TM gap above band 4 of a centred rectangular photonic crystal of square rods, with plane group cm

Light in the plane of an infinite crystal obeys −∇²E = (2πν)² εE, for the field perpendicular to the plane, where ν is 1 over the vacuum wavelength. The cell is spanned by perpendicular vectors of lengths 1 and 1.25, with the extra translation (1/2, 1/2). With centres in fractional coordinates, ε = 16 in squares of side 0.1 (parallel to the axes) centred at (0.15, 3/4) and (0.35, 1/4); ε = 16 in squares of side 0.08 (parallel to the axes) centred at (0.2, 0) and (0.3, 1/2); and ε = 1 elsewhere. Bound max ν₄(k) and min ν₅(k) over the Brillouin zone.

Bounds, including that on |k|, are rounded outwards (lower ones down, upper ones up). So are the percentages that bound gap/midgap, which come from the printed bounds on ν.

Wave vectors are listed in the reciprocal basis, so exp(2πi G·r) is periodic for integers G = (h, j) with h + j even, and |G|² = h² + 0.64j². The squares fill f = 4×0.1²/1.25 ≈ 0.03200 and 4×0.08²/1.25 ≈ 0.02048 of the cell. So ε has mean 1.787 and Fourier coefficients 15 × Σ f F S, where F is the product of sin x/x at x = π × side × each Cartesian component of G, and S is the mean of exp(−2πi G·r) over the centres. These are the first few, with each entry calculated from unrounded values:

G | G² | F | S | coefficient
(1, 1) | 1.64 | 0.973, 0.983 | 0.588i, 0.309 | 0.093 + 0.275i
(0, 2) | 2.56 | 0.958, 0.973 | −1, 1 | −0.161
(2, 0) | 4 | 0.935, 0.958 | −0.309, −0.809 | −0.377
(2, 2) | 6.56 | 0.897, 0.933 | 0.309, −0.809 | −0.099
(1, 3) | 6.76 | 0.893, 0.931 | −0.588i, 0.309 | 0.088 − 0.252i
(3, 1) | 9.64 | 0.849, 0.902 | −0.951i, −0.809 | −0.224 − 0.388i
(0, 4) | 10.24 | 0.840, 0.896 | 1, 1 | 0.678

Write [g] for a function's matrix in the kept plane waves. Ritz's method, with [ε], gives upper bounds. By Cauchy–Schwarz, multiplication by a positive g is at least the operator that is [1/g]⁻¹ on those waves and 0 on the rest. Apply that to g = c − ε, with a constant c > 16. The omitted waves then decouple and see ε = c. So replacing [ε] by c − [1/g]⁻¹ gives lower bounds, so long as each omitted wave has |k + G|² ≥ cν².

Symmetry and time reversal leave 1/4 of the zone, a quadrilateral with corners Γ = (0, 0), (0, 1), (41/50, 0) and (9/50, 1). There |k| ≤ 0.820, so c = (least omitted |G| − 0.820)²/1.17², rounded down, serves up to ν = 1.17. Where a coarse search puts the edges:

waves | next G² | c | ν₄ at (0, 1) | ν₅ at (0, 1) | time
17 | 9.64 | 3.81 | ≤ 0.940, no lower bound | ≤ 0.956, no lower bound | 3 ms
41 | 23.04 | 11.5 | ≤ 0.902, no lower bound | ≤ 0.937, no lower bound | 6 ms
131 | 66.56 | 39.3 | [0.819, 0.857] | [0.9261, 0.9332] | 68 ms
349 | 179.84 | 115 | [0.8450, 0.8515] | [0.93116, 0.93209] | 0.7 s

With 349 waves, the symmetry points and corners have:

k | vacuum ν² | ν₄ | ν₅
Γ | 0, 41/25 (×4) | [0.767, 0.774] | [1.092, 1.096]
(1/2, 1/2) | 0.41 (×2), 1.69 (×2), 2.41 (×2) | [0.786, 0.792] | [1.067, 1.070]
(0, 1) | 16/25 (×2), 1 (×2), 89/25 (×4) | [0.845, 0.852] | [0.931, 0.933]
(41/50, 0) | 0.67 (×3), 1.39, 3.23 (×2) | [0.838, 0.845] | [0.961, 0.964]

The quadratic form is convex in k. So on a triangle, the top Ritz value in the centre's four lowest states is greatest at a corner, and bounds ν₄ from above. Five triangles give ν₄ ≤ 0.8854, as the worst cell keeps the better bound that the same test gave on a larger cell, from which it was cut:

corners | its ν there | bound kept from a larger cell
Γ, (0, 1), (9/100, 1/2) | 0.8376, 0.8944, 0.8224 | 0.8854 on Γ, (0, 1), (9/50, 1)
Γ, (1/2, 1/2), (9/100, 1/2) | 0.8234, 0.8177, 0.8311 | –
Γ, (41/50, 0), (1/2, 1/2) | 0.8611, 0.8782, 0.8161 | –
(9/100, 1/2), (0, 1), (9/50, 1) | 0.8418, 0.8592, 0.8518 | –
(9/100, 1/2), (1/2, 1/2), (9/50, 1) | 0.8341, 0.8096, 0.8681 | –

For ν₅, take the lower-bound form, replace it by its tangent in k at the centre, and add a large penalty, of rank four, on its own four lowest states there. The least eigenvalue is then at most ν₅², and concave in k, so it's least at a corner. Five triangles give ν₅ ≥ 0.8741, as the worst cell keeps the better bound that the same test gave on a larger cell, from which it was cut:

corners | its ν there | bound kept from a larger cell
Γ, (0, 1), (9/100, 1/2) | 1.0280, 0.8163, 1.0147 | 0.8741 on Γ, (0, 1), (9/50, 1)
Γ, (1/2, 1/2), (9/100, 1/2) | 1.0422, 1.0072, 1.0041 | –
Γ, (41/50, 0), (1/2, 1/2) | 0.9885, 0.8781, 1.0325 | –
(9/100, 1/2), (0, 1), (9/50, 1) | 0.9771, 0.9070, 0.9388 | –
(9/100, 1/2), (1/2, 1/2), (9/50, 1) | 0.9839, 1.0372, 0.9139 | –

Now bisect the worst cell repeatedly, each half keeping its parent's bound if that is better.

triangles | max ν₄ ≤ | min ν₅ ≥ | gap/midgap ≥ | time
2 + 2 | 0.9464 | 0.7776 | not proved | 0.4 s
5 + 5 | 0.8854 | 0.8741 | not proved | 1.2 s
20 + 20 | 0.8534 | 0.9273 | 8.3% | 5.9 s
80 + 80 | 0.8515 | 0.9311 | 8.9% | 27 s

So 0.8515 < ν < 0.9311 has no TM mode. Conversely ν₄ ≥ 0.8450 at (0, 1) and ν₅ ≤ 0.93209 there too, which encloses both edges and limits the ratio to 9.9%. Before rounding, the cutoff's uncertainty in those two levels makes up nearly all of the enclosures' combined width. Those two Ritz states hold 89% and 6.8% of their electric energy where ε = 16.

TE modes fill this gap: band 3 runs from below 0.792 at (41/50, 0) to above 1.169 at (1/2, 1/2).

With 143 waves and other sizes:

side | max ν₄ | min ν₅
0.07, 0.05 | [0.965, 1.071] | [0.987, 1.110]
0.09, 0.07 | [0.858, 0.924] | [0.932, 0.941]
0.11, 0.09 | [0.761, 0.801] | [0.911, 0.924]
0.13, 0.11 | [0.688, 0.718] | [0.874, 0.894]